A moment bootstrap for the infinite-U Hubbard model on the rectangular lattice at n = 2/3

Spin-½ electrons move on an infinite two-dimensional lattice, and the operators c are projected so that no site is doubly occupied. The bond vectors, in the lattice basis, are of two types:
  α (chains): (1,0), with t = 1
  β (between chains): (0,1), with t = 0.8
Each site has four bonds.

  H = −Σ_bonds t T_ij,

with T_ij = Σ_σ (c†_iσ c_jσ + h.c.) and n_i = n_i↑ + n_i↓. There are n = 2/3 electrons per site, and e is the ground-state energy per site. Which families of operators raise the lower bound on e most?

Bounds on e are rounded outwards (lower ones down, upper ones up), and a tiny safety margin can shift even round values. Gaps and percentages come from the rounded bounds.

For any operators O_a, the matrix ⟨O_a† O_b⟩ is positive semidefinite. The expectation values (moments) of a ground state averaged over the symmetries of H obey this. So the least energy of all symmetric moments that do, and that have the given density, is a lower bound, which a sum of squares certifies. Sites are named by position, so 10 is the site at (1,0). The equation of motion
  [c↑(11), H] = −[c↑(01) + c↑(21)] − 0.8 [c↑(10) + c↑(12)] + 0.5 n(11) [c↑(01) + c↑(21)] − (S(11)·σ [c(01) + c(21)])↑ + 0.4 n(11) [c↑(10) + c↑(12)] − 0.8(S(11)·σ [c(10) + c(12)])↑
suggests which O to try, with S_i the spin at i and σ the Pauli matrices.

Positive density matrices on single bonds, kept throughout, give e ≥ −1.2001. At that optimum the amplitudes g = ⟨c†_i↑ c_j↑⟩ around a site have Σg² = 4 × 0.1667² ≈ 0.111, within Pauli's limit ⟨n↑⟩(1 − ⟨n↑⟩) = 0.333 × 0.667 ≈ 0.222. Operators are taken from windows: those of radius 0 to 5, counted in bonds, around the site 00 hold 1, 5, 13, 25, 41 and 61 sites. Taking as O every c_i and c†_i in the largest window gives −1.0114. That optimum has Σg² = 2 × 0.167² + 2 × 0.108² ≈ 0.079. The site is empty, spin up or spin down with probabilities 0.333, 0.3335 and 0.3335, and Cauchy–Schwarz limits Σg² to 0.333 × 0.3335 ≈ 0.111. With windows of radius 0, 1, 2, 3 and 5 this bound is −1.2001, −1.2001, −1.0783, −1.0381 and −1.0114.

Upper bounds come from trial states. Uncorrelated sites, filled at random, have energy 0. A Fermi sea with one fixed spin direction on each site (a net spin of 0.33 per site) gives e ≤ −0.6796. Separate strips holding 7/8 of the bonds, in matrix-product states of bond dimension 120, give e ≤ −0.6653. A gap is the distance from a lower bound to −0.6796, relative to the energy 0.6796 gained over the uncorrelated sites.

Each round now tries every remaining family and keeps the best. One-site operators fill the window of radius 3, and the others that of radius 2, which has 16 bonds. Here a pair i, j is a bond; a triple i, j, k is any three connected sites; l is two bonds from i; ñ_i = n_i − 2/3. Adjoints and all spin components are included. The 5-site ρ is the density matrix of the sites 00 01 10 11 20. Trials above a size limit were skipped. Each entry is the rise of the rounded lower bound, in percent of the distance 0.3318 from −1.0114 to the upper bound, and 0 stands for anything under 0.05.
family | new moments at first | round 1 | round 2 | round 3 | round 4
{n_i, S_i, c†_i c_j} | 186 | 27.5 | 0.8 | 0.1 | 0
c_i c_j | 44 | 0 | 2.5 | 0 | 0
ñ_i c_j | 170 | 29.9 | 5.2 | kept | kept
S_i c_j | 230 | 51.8 | kept | kept | kept
S_i S_j | 60 | 0 | 0 | 0 | 0
ñ_i ñ_j c_k | 1079 | 6.0 | not tried | not tried | not tried
c_i c_j c_k | 501 | 0 | 0 | 0.8 | 0.2
ñ_i c_l | 334 | 0 | 0.5 | 1.4 | 1.3
5-site ρ | 467 | 32.0 | 3.9 | 1.5 | kept
Once S_i c_j is in, the gain from c_i c_j grows from 0% to 2.5%. Once ñ_i c_j is in, the gain from ñ_i c_l grows from 0.5% to 1.4%. Most of what 5-site ρ offered in round 1 is also supplied by S_i c_j. Most of what {n_i, S_i, c†_i c_j} offered in round 1 is also supplied by S_i c_j.

In the ladder each row adds to those above it. The last columns are some uncertified means at one optimum. Sums and limits use their unrounded values.
added | moments | largest matrix | seconds for this solve alone | lower bound | gap | T_ij on α | T_ij on β | S_i·S_j on α | S_i·S_j on β | Σg² | its Cauchy–Schwarz limit
bonds only | 7 | 2 | <0.1 | −1.2001 | 77% | 0.667 | 0.667 | −0.097 | −0.106 | 0.111 | 0.111
c_i | 70 | 61 | 0.1 | −1.0114 | 49% | 0.667 | 0.431 | −0.089 | −0.107 | 0.079 | 0.111
S_i c_j | 300 | 93 | 0.4 | −0.8396 | 24% | 0.498 | 0.427 | 0.011 | 0.019 | 0.054 | 0.111
ñ_i c_j | 558 | 125 | 1 | −0.8225 | 21% | 0.486 | 0.421 | −0.005 | 0.006 | 0.052 | 0.111
5-site ρ | 951 | 125 | 2 | −0.8174 | 20% | 0.483 | 0.418 | −0.023 | −0.001 | 0.051 | 0.111
ñ_i c_l | 1505 | 177 | 7 | −0.8131 | 20% | 0.481 | 0.415 | −0.026 | −0.011 | 0.050 | 0.111

From the bound −0.8131 after round 4, leaving out c_i costs 0.0883; S_i c_j costs 0.0673; ñ_i c_j costs 0.0092; 5-site ρ costs 0.0048; ñ_i c_l costs 0.0043.

The gap 0.1335 of the best bound splits among the terms of H by the difference of their uncertified means:
term | coefficient per site | mean in the bound | in the best trial state | part of the gap
T_ij on α bonds | −1 | 0.48113 | 0.41818 | 0.0630
T_ij on β bonds | −0.8 | 0.41489 | 0.32677 | 0.0705

Result: −0.8131 ≤ e ≤ −0.6796, a gap of 20%.